How low can the lattice energy of rigid-ion Na₂ZrF₆ be, over all crystal structures?

Ions are modelled as classical hard spheres with central point charges: Na⁺ of radius 1 Å, Zr⁴⁺ of radius 0.75 Å and F⁻ of radius 1.35 Å. Two ions that don't overlap have the energy Z_i Z_j/r, with r in Å, so the unit is e²/(4πε₀ Å), about 14.4 eV. The radii only define a model, which needn't reproduce a real compound. Bound E₀, the infimum of the Ewald energy per formula unit over all periodic arrangements with the composition Na₂ZrF₆, at any density and with any cell.

Bounds are rounded outwards (lower ones down, upper ones up), and the separate crystals' energies up. Gaps come from the printed bounds, as does the final percentage saved, which is rounded up.

Onsager spreads each charge over its ion's surface. By Newton's theorem no pair energy changes, and the total with the self-energies Z²/(2R) is a nonnegative field energy. So E₀ ≥ −(2/1 + 16/0.75 + 6/1.35)/2 ≈ −(2 + 21.3333 + 4.4444)/2 ≥ −13.89. Shells of like sign may overlap, since that only lowers their repulsion. So the cations' shells can grow by δ if the anions' shrink by δ. The best δ solves 2/(1 + δ)² + 16/(0.75 + δ)² = 6/(1.35 − δ)², and δ = 0.57 gives E₀ ≥ −(2/1.57 + 16/1.32 + 6/0.78)/2 ≈ −(1.2739 + 12.1212 + 7.6923)/2 ≥ −10.55.

The contact distances are Na–Na 2, Na–Zr 1.75, Na–F 2.35, Zr–Zr 1.5, Zr–F 2.1, F–F 2.7, and the radius ratios are 0.74 and 0.56. Each structure type (or its antitype) below has its free parameters tuned within a range and is shrunk until ions touch. Only the nearest shells are listed.
type | F around Na | F around Zr | touching, to 0.5% | volume (Å³) | E, at most
K₂PtCl₆ | 12 at 3.45, 12 at 5.69 | 6 at 2.10, 24 at 5.59 | Zr–F | 230 | −7.637
The first is Fm-3m with a = 9.722, Na at (1/4, 1/4, 1/4), Zr at (0, 0, 0), F at (0.216, 0, 0). Separate crystals, 2 NaF (CsCl type, −0.750 each) + ZrF₄ (SnF₄ type, −6.627), give −8.127, which is lower.
The K₂PtCl₆ type lies 2.913 above the better smearing bound. No shells overlap in it, so all of that is field energy.

More generally, replace each pair energy by a smooth h_ij(r) that is no larger beyond contact. If the matrix of Fourier transforms ĥ_ij(k) is positive semidefinite, the sum of h over all pairs and self-pairs is a sum of squares over k, so E₀ ≥ −[2h_NaNa(0) + h_ZrZr(0) + 6h_FF(0)]/2. A semidefinite program takes h_ij as a Gaussian-smoothed pair energy plus a polynomial in r² times a Gaussian, and interval arithmetic verifies it. Its dual is the relaxed optimum, a set of neighbour shells (uncertified, and counted only above 0.02 neighbours) that no crystal need have. Gaps are relative to the best lattice energy found.
method | F touching Na | F touching Zr | h_NaNa(0), h_ZrZr(0), h_FF(0) | lower bound | gap | seconds (per Gaussian width)
ionic radii | – | – | 1.000, 21.333, 0.741 | −13.89 | 71% | –
shifted radii | – | – | 0.637, 12.121, 1.282 | −10.55 | 30% | –
degree 3 | 2.43 | 13.1 | 0.485, 8.964, 1.424 | −9.24 | 14% | 1.0
degree 7 | 2.56 | 10.9 | 0.4962, 9.0653, 1.2903 | −8.900 | 9.5% | 2.1
degree 15 | 2.6 | 10.7 | 0.4967, 9.0814, 1.2796 | −8.877 | 9.2% | 4.4
degree 23 | 2.59 | 10.7 | 0.4969, 9.0832, 1.2786 | −8.875 | 9.2% | 7.1
So −8.875 ≤ E₀ ≤ −8.127.

nearest shells | relaxed optimum | K₂PtCl₆ type
Na around Na | 1.22 at 5.32, 3.88 at 6.59 | 6 at 4.86, 12 at 6.87
Zr around Na | 2.7 at 4.13, 1.58 at 6.33 | 4 at 4.21, 12 at 8.06
F around Na | 2.59 at 2.35, 6.71 at 4.16 | 12 at 3.45, 12 at 5.69
Zr around Zr | 10.7 at 3.88, 1.93 at 4.75 | 12 at 6.87, 6 at 9.72
F around Zr | 10.7 at 2.10, 30.4 at 3.91 | 6 at 2.10, 24 at 5.59
F around F | 11.8 at 2.70, 13.9 at 4.10 | 4 at 2.97, 4 at 3.90
Without the hard cores between like charges, the bound falls to −9.49, and the optimum has F–F pairs at 2.08.

So forming Na₂ZrF₆ from the separate crystals above can save at most 9.3% of their lattice energy.